Ground-state bootstrap of an anharmonic well in a magnetic field

A spinless particle of unit mass and charge moves in ℝ², with ħ = 1, in a uniform field B = 4 across the plane. H = ½(p − A)² + V, with A = ½B(−y, x) and
  V = −0.5(x² + y²) + 0.25(x² + y²)² + 0.5x²y² + 0.25(x² + y²)³ − 0.5(x³ − 3xy²) − x².
Bound the ground energy E₀ on both sides.

Bounds, including those on V and trial energies, are rounded outwards (lower ones down, upper ones up). Widths, growth factors and percentages come from the printed numbers, and keep two significant digits.

Expanded,
  H = 0.5p_x² + 0.5p_y² − 2xp_y + 2yp_x + 0.25x⁶ + 0.75x⁴y² + 0.75x²y⁴ + 0.25y⁶ + 0.25x⁴ + x²y² + 0.25y⁴ − 0.5x³ + 1.5xy² + 0.5x² + 1.5y².
Means are averaged over the symmetry y → −y with complex conjugation. The equations of motion are
  i[H, x] = p_x + 2y
  i[H, y] = p_y − 2x
  i[H, p_x] = 2p_y − 1.5x⁵ − 3x³y² − 1.5xy⁴ − x³ − 2xy² + 1.5x² − 1.5y² − x
  i[H, p_y] = −2p_x − 1.5x⁴y − 3x²y³ − 1.5y⁵ − 2x²y − y³ − 3xy − 3y
and stationarity gives
  O = y: ⟨p_y⟩ − 2⟨x⟩ = 0
  O = p_x: 2⟨p_y⟩ − 1.5⟨x⁵⟩ − 3⟨x³y²⟩ − 1.5⟨xy⁴⟩ − ⟨x³⟩ − 2⟨xy²⟩ + 1.5⟨x²⟩ − 1.5⟨y²⟩ − ⟨x⟩ = 0
  O = xy: ⟨xp_y⟩ + ⟨yp_x⟩ − 2⟨x²⟩ + 2⟨y²⟩ = 0
  O = xp_x: ⟨p_x²⟩ + 2⟨xp_y⟩ + 2⟨yp_x⟩ − 1.5⟨x⁶⟩ − 3⟨x⁴y²⟩ − 1.5⟨x²y⁴⟩ − ⟨x⁴⟩ − 2⟨x²y²⟩ + 1.5⟨x³⟩ − 1.5⟨xy²⟩ − ⟨x²⟩ = 0
  O = yp_y: ⟨p_y²⟩ − 2⟨xp_y⟩ − 2⟨yp_x⟩ − 1.5⟨x⁴y²⟩ − 3⟨x²y⁴⟩ − 1.5⟨y⁶⟩ − 2⟨x²y²⟩ − ⟨y⁴⟩ − 3⟨xy²⟩ − 3⟨y²⟩ = 0
No operator lowers the ground energy, so ⟨O†[H, O]⟩ ≥ 0:
  O = x − iy: −⟨xp_y⟩ + ⟨yp_x⟩ + 2⟨x²⟩ + 2⟨y²⟩ + 1 ≥ 0
  O = p_x + ip_y: −2⟨p_x²⟩ − 2⟨p_y²⟩ + 1.5⟨x⁵p_y⟩ − 1.5⟨x⁴yp_x⟩ + 3⟨x³y²p_y⟩ − 3⟨x²y³p_x⟩ + 1.5⟨xy⁴p_y⟩ − 1.5⟨y⁵p_x⟩ + ⟨x³p_y⟩ − 2⟨x²yp_x⟩ + 2⟨xy²p_y⟩ − ⟨y³p_x⟩ − 1.5⟨x²p_y⟩ − 3⟨xyp_x⟩ + 1.5⟨y²p_y⟩ + ⟨xp_y⟩ − 3⟨yp_x⟩ + 4.5⟨x⁴⟩ + 9⟨x²y²⟩ + 4.5⟨y⁴⟩ + 2.5⟨x²⟩ + 2.5⟨y²⟩ + 2 ≥ 0
  O = p_x − ip_y: 2⟨p_x²⟩ + 2⟨p_y²⟩ − 1.5⟨x⁵p_y⟩ + 1.5⟨x⁴yp_x⟩ − 3⟨x³y²p_y⟩ + 3⟨x²y³p_x⟩ − 1.5⟨xy⁴p_y⟩ + 1.5⟨y⁵p_x⟩ − ⟨x³p_y⟩ + 2⟨x²yp_x⟩ − 2⟨xy²p_y⟩ + ⟨y³p_x⟩ + 1.5⟨x²p_y⟩ + 3⟨xyp_x⟩ − 1.5⟨y²p_y⟩ − ⟨xp_y⟩ + 3⟨yp_x⟩ + 4.5⟨x⁴⟩ + 9⟨x²y²⟩ + 4.5⟨y⁴⟩ + 2.5⟨x²⟩ + 2.5⟨y²⟩ + 2 ≥ 0
  O = p_x − ix: −⟨p_x²⟩ + 2⟨xp_y⟩ − 2⟨yp_x⟩ − 1.5⟨x⁶⟩ − 3⟨x⁴y²⟩ − 1.5⟨x²y⁴⟩ + 2.75⟨x⁴⟩ + 2.5⟨x²y²⟩ + 0.75⟨y⁴⟩ + 1.5⟨x³⟩ − 1.5⟨xy²⟩ + 0.5⟨x²⟩ + ⟨y²⟩ − 1.5⟨x⟩ + 1 ≥ 0
  O = p_y − iy: −⟨p_y²⟩ + 2⟨xp_y⟩ − 2⟨yp_x⟩ − 1.5⟨x⁴y²⟩ − 3⟨x²y⁴⟩ − 1.5⟨y⁶⟩ + 0.75⟨x⁴⟩ + 2.5⟨x²y²⟩ + 2.75⟨y⁴⟩ − 3⟨xy²⟩ + ⟨x²⟩ − 1.5⟨y²⟩ + 1.5⟨x⟩ + 2 ≥ 0
Products of x and p are Weyl-ordered.

The lowest Landau level and V ≥ −1.763, which a sum of squares proves, give E₀ ≥ 0.237.

By themselves, squares O†O with O above weight 3 add nothing, since their leading terms can't cancel. They count in the rows that impose both ⟨O†O⟩ ≥ 0 and ⟨O†[H, O]⟩ ≥ 0. The weights are 1 for x and y and 3 for each momentum. The table has the least and greatest ⟨H⟩ that the constraints allow, for all O up to a weight, from exactly checked semidefinite duals. The width between them is relative to E₀ − min V ≈ 3.43.

constraints | free moments | lower | upper | width | seconds
squares only | 27 | 1.34 | none | — | 0.03
both, weight 3 | 27 | 1.34 | 1.98 | 0.19 | 0.08
both, weight 4 | 48 | 1.649 | 1.81 | 0.047 | 0.3
both, weight 5 | 76 | 1.6608 | 1.78 | 0.035 | 1
both, weight 6 | 106 | 1.6627567 | 1.66327 | 1.5×10⁻⁴ | 4
both, weight 7 | 148 | 1.66276147 | 1.6627632 | 5.0×10⁻⁷ | 19

A trial state with 46 oscillator states a mode gives E₀ ≤ 1.66276149. With constraints left out at weight 6, each bound's distance from the opposite end of the best interval, [1.66276147, 1.66276149], grows by the factor in brackets:

restriction | lower | upper
momenta appear in no product | 1.56 (×21000) | 1.95 (×560)
no product of two momenta | 1.66222 (×110) | 1.758 (×190)
no O above weight 3 mixes variables | 1.6600 (×580) | 1.79 (×250)
⟨O†[H, O]⟩ ≥ 0 only to weight 5, stationarity kept | 1.662741 (×4.3) | 1.6662 (×6.8)
⟨O†O⟩ only to weight 5 | 1.66261 (×32) | 1.730 (×130)

With ⟨H⟩ at most the trial state's energy, the constraints bound other means, beside uncertified values.

mean of | certified at weight 6 | an optimum with squares only
L = xp_y − yp_x | [0.74260, 0.74297] | 1.30
x² + y² | [0.76514, 0.76527] | 1.04
x | [0.57965, 0.57992] | 0.13
x² − y² | [0.45221, 0.45236] | 0.42
(x² + y²)² | [0.98829, 0.98853] | 1.19

The trial states (x + iy)ᵐ exp(−(x² + y²)/4v) have energies
  m = 0: 0.25/v + 2v + 2.5v² + 12v³ ≤ 1.826 at v = 0.22
  m = 1: 0.5/v − 2 + 4v + 7.5v² + 48v³ ≤ 1.984 at v = 0.2
At B = 0, weight 6 and a trial state put the ground energy in [0.598619, 0.598643], so the diamagnetic shift is in [1.0641184, 1.0641425]. Keeping the zero-field state adds B²⟨x² + y²⟩/8 ≈ 1.506, which is 42% above the shift's upper bound. In other fields, at weight 6:

B | E₀ | ⟨xp_y − yp_x⟩
2 | [0.92089, 0.92106] | [0.0937, 0.0941]
6 | [2.44, 2.71] | [0.8, 2.2]
8 | [3.26, 3.64] | [1.6, 3.5]